Ground-state bootstrap of coupled anharmonic modes

On the whole of ℝ³, with ħ = 1, H = ½(p_x² + p_y² + p_z²) + V and
  V = −2x² + 0.5x⁴ + 0.5y² + 0.25y⁴ − z² + 0.5z⁴ − 0.1x²yz + xyz.
Bound the ground energy E₀ on both sides.

Bounds, including derived ones, are rounded outwards (lower ones down, upper ones up). Widths, growth factors and percentages come from the printed numbers.

The ground state is invariant under (y, z) → (−y, −z). The partial derivatives of V are
  V_x = 2x³ − 0.2xyz + yz − 4x
  V_y = −0.1x²z + y³ + xz + y
  V_z = −0.1x²y + 2z³ + xy − 2z
Stationarity, ⟨[H, O]⟩ = 0, gives
  O = xp_x: ⟨p_x²⟩ = 2⟨x⁴⟩ − 0.2⟨x²yz⟩ + ⟨xyz⟩ − 4⟨x²⟩
  O = yp_y: ⟨p_y²⟩ = −0.1⟨x²yz⟩ + ⟨y⁴⟩ + ⟨xyz⟩ + ⟨y²⟩
  O = zp_z: ⟨p_z²⟩ = −0.1⟨x²yz⟩ + 2⟨z⁴⟩ + ⟨xyz⟩ − 2⟨z²⟩
  O = p_x: 2⟨x³⟩ − 0.2⟨xyz⟩ + ⟨yz⟩ − 4⟨x⟩ = 0
  O = yp_z − zp_y: −0.1⟨x²y²⟩ + 0.1⟨x²z²⟩ − ⟨y³z⟩ + 2⟨yz³⟩ + ⟨xy²⟩ − ⟨xz²⟩ − 3⟨yz⟩ = 0
So E₀ = ⟨ε⟩, with ε = 1.5x⁴ − 0.3x²yz + 0.75y⁴ + 1.5z⁴ + 2.5xyz − 4x² + y² − 2z².

Every state has ⟨O†O⟩ ≥ 0, and the ground state also has ⟨O†[H, O]⟩ ≥ 0, as O cannot lower its energy. For O = ∂_x + W, with a polynomial W, these are ⟨P⟩ ≥ 0 and ⟨N⟩ ≥ 0, where
  P = xV_x + W² − W_x, N = ½V_xx − 2WV_x + 0.5|∇W|², and likewise in the other variables.

From below:
  O = ∂_x − 0.1 + 0.5x − 0.2x² + 0.1y² + 0.4yz + 0.2z²: P₁ = 2.04x⁴ − 0.04x²y² − 0.36x²yz − 0.08x²z² + 0.01y⁴ + 0.08y³z + 0.2y²z² + 0.16yz³ + 0.04z⁴ − 0.2x³ + 0.1xy² + 1.4xyz + 0.2xz² − 3.71x² − 0.02y² − 0.08yz − 0.04z² + 0.3x − 0.49
  O = ∂_y + 1.1y − 0.1z + 0.4xz: P₂ = −0.1x²yz + 0.16x²z² + y⁴ + 1.88xyz − 0.08xz² + 2.21y² − 0.22yz + 0.01z² − 1.1
  O = ∂_z − 0.1y + 0.7z + 0.4xy − 0.1xz: P₃ = 0.16x²y² − 0.18x²yz + 0.01x²z² + 2z⁴ − 0.08xy² + 1.58xyz − 0.14xz² + 0.01y² − 0.14yz − 1.51z² + 0.1x − 0.7
  ε − 0.5P₁ − 0.5P₂ − 0.5P₃ = 0.48x⁴ − 0.06x²y² + 0.02x²yz − 0.045x²z² + 0.245y⁴ − 0.04y³z − 0.1y²z² − 0.08yz³ + 0.48z⁴ + 0.1x³ − 0.01xy² + 0.07xyz + 0.01xz² − 2.145x² − 0.1y² + 0.22yz − 1.23z² − 0.2x + 1.145
This equals −2.6 + vᵀGv, where the positive pivots of G's Gaussian elimination show that it is a sum of squares:
  v = (z², yz, y², x², x, 1), G = [0.48, −0.04, −0.088, −0.0225, 0.005, −0.615; −0.04, 0.076, −0.02, 0.01, 0.035, 0.11; −0.088, −0.02, 0.245, −0.03, −0.005, −0.05; −0.0225, 0.01, −0.03, 0.48, 0.05, −1.09; 0.005, 0.035, −0.005, 0.05, 0.035, −0.1; −0.615, 0.11, −0.05, −1.09, −0.1, 3.745], pivots ≈ 0.48, 0.073, 0.22, 0.47, 0.013, 0.049
Hence E₀ ≥ −2.6.

From above:
  O = ∂_x + 1.2x: N₄ = −4.8x⁴ + 0.48x²yz − 2.4xyz + 12.6x² − 0.1yz − 1.28
  O = ∂_y + 1.8y: N₅ = 0.36x²yz − 3.6y⁴ − 3.6xyz − 2.1y² + 2.12
  O = ∂_z + 2.3z: N₆ = 0.46x²yz − 9.2z⁴ − 4.6xyz + 12.2z² + 1.645
  −ε − 0.315N₄ − 0.289N₅ − 0.165N₆ − 0.005V_x = 0.012x⁴ − 0.03114x²yz + 0.2904y⁴ + 0.018z⁴ − 0.01x³ + 0.0564xyz + 0.031x² − 0.3931y² + 0.0265yz − 0.013z² + 0.02x − 0.480905
This equals −0.67 + vᵀGv:
  v = (z², yz, y², x², x, 1), G = [0.018, 0, −0.02, 0, 0, −0.0065; 0, 0.04, 0, −0.01557, 0.0282, 0.01325; −0.02, 0, 0.2904, 0, 0, −0.19655; 0, −0.01557, 0, 0.012, −0.005, −0.01; 0, 0.0282, 0, −0.005, 0.051, 0.01; −0.0065, 0.01325, −0.19655, −0.01, 0.01, 0.189095], pivots ≈ 0.018, 0.040, 0.27, 0.0059, 0.025, 0.022
Hence E₀ ≤ 0.67.

Give weight 1 to x, y and z and weight 2 to each momentum. Both conditions, for all O up to a total weight, and stationarity, for products of two such O, form a semidefinite program in the moments. Its least and greatest ⟨H⟩ bound E₀, and its duals are checked exactly. The width between the bounds is relative to the zero-point energy, E₀ − min V ≈ 3.44.

constraints | free moments | lower | upper | width | seconds
⟨V⟩ with position moments only | 18 | −3.7933 | none | — | 0.01
weight 2, without ⟨O†[H, O]⟩ ≥ 0 | 16 | −2.41 | none | — | 0.02
weight 2 (13 operators) | 24 | −2.41 | 0.59 | 0.87 | 0.04
weight 3 (32 operators) | 68 | −0.56 | 0.37 | 0.27 | 0.3
weight 4 (71 operators) | 135 | −0.360 | −0.04 | 0.093 | 4
weight 5 (140 operators) | 274 | −0.34880 | −0.21 | 0.040 | 54

Trial states give E₀ ≤ −0.16 (Hartree product) and E₀ ≤ −0.34837 (24 oscillator states a variable). The bootstrap's upper bound passes the first at weight 5.

With constraints left out at weight 3, each bound's distance from the opposite end of the best interval, [−0.34880, −0.34837], grows by the factor in brackets:

restriction | lower | upper
momenta appear in no product | −0.83 (×2.3) | 0.56 (×1.3)
no O above weight 2 mixes variables | −0.87 (×2.5) | 0.43 (×1.1)
no O above weight 2 mixes three variables | −0.56 (×1.0) | 0.37 (×1.0)
⟨O†O⟩ only to weight 2 | −2.41 (×9.7) | 0.53 (×1.2)
no O of weight 3 acts on z | −1.33 (×4.6) | 0.44 (×1.1)

The same constraints bound other means. The further columns are uncertified.

mean of | certified at weight 3 | a loose optimum at weight 2, without ⟨O†[H, O]⟩ ≥ 0 | Hartree product state
x | [−1.4, 1.3] | −0.037 | 0 within 10⁻⁴
x² | [0.7, 2.1] | 2.37 | 1.38
y² | [0.37, 0.83] | 1.01 | 0.35
z² | [0.52, 1.28] | 1.58 | 0.60
x²y² | [0.3, 1.9] | 2.42 | 0.49
yz | [−0.5, 0.8] | 0.14 | 0 within 10⁻⁴
x²z² | [0.4, 2.8] | 3.77 | 0.84
x⁴ | [1.7, 5.6] | 5.64 | 3.12
p_x² | [0.3, 1.5] | 0.24 | 0.70

The covariance of x² and y² is in [−1.5, 1.7], which leaves its sign open. A Gaussian with variances 0.19, 0.29 and 0.25, centred at (−1.3, −0.58, −0.86), gives E₀ ≤ 0.016, above the best upper bound by 11% of the zero-point energy. The harmonic approximation min V + ½Σω, with min V ≈ −3.793 and ω ≈ 1.84, 3.05, 3.48, gives 0.392, which is provably too high.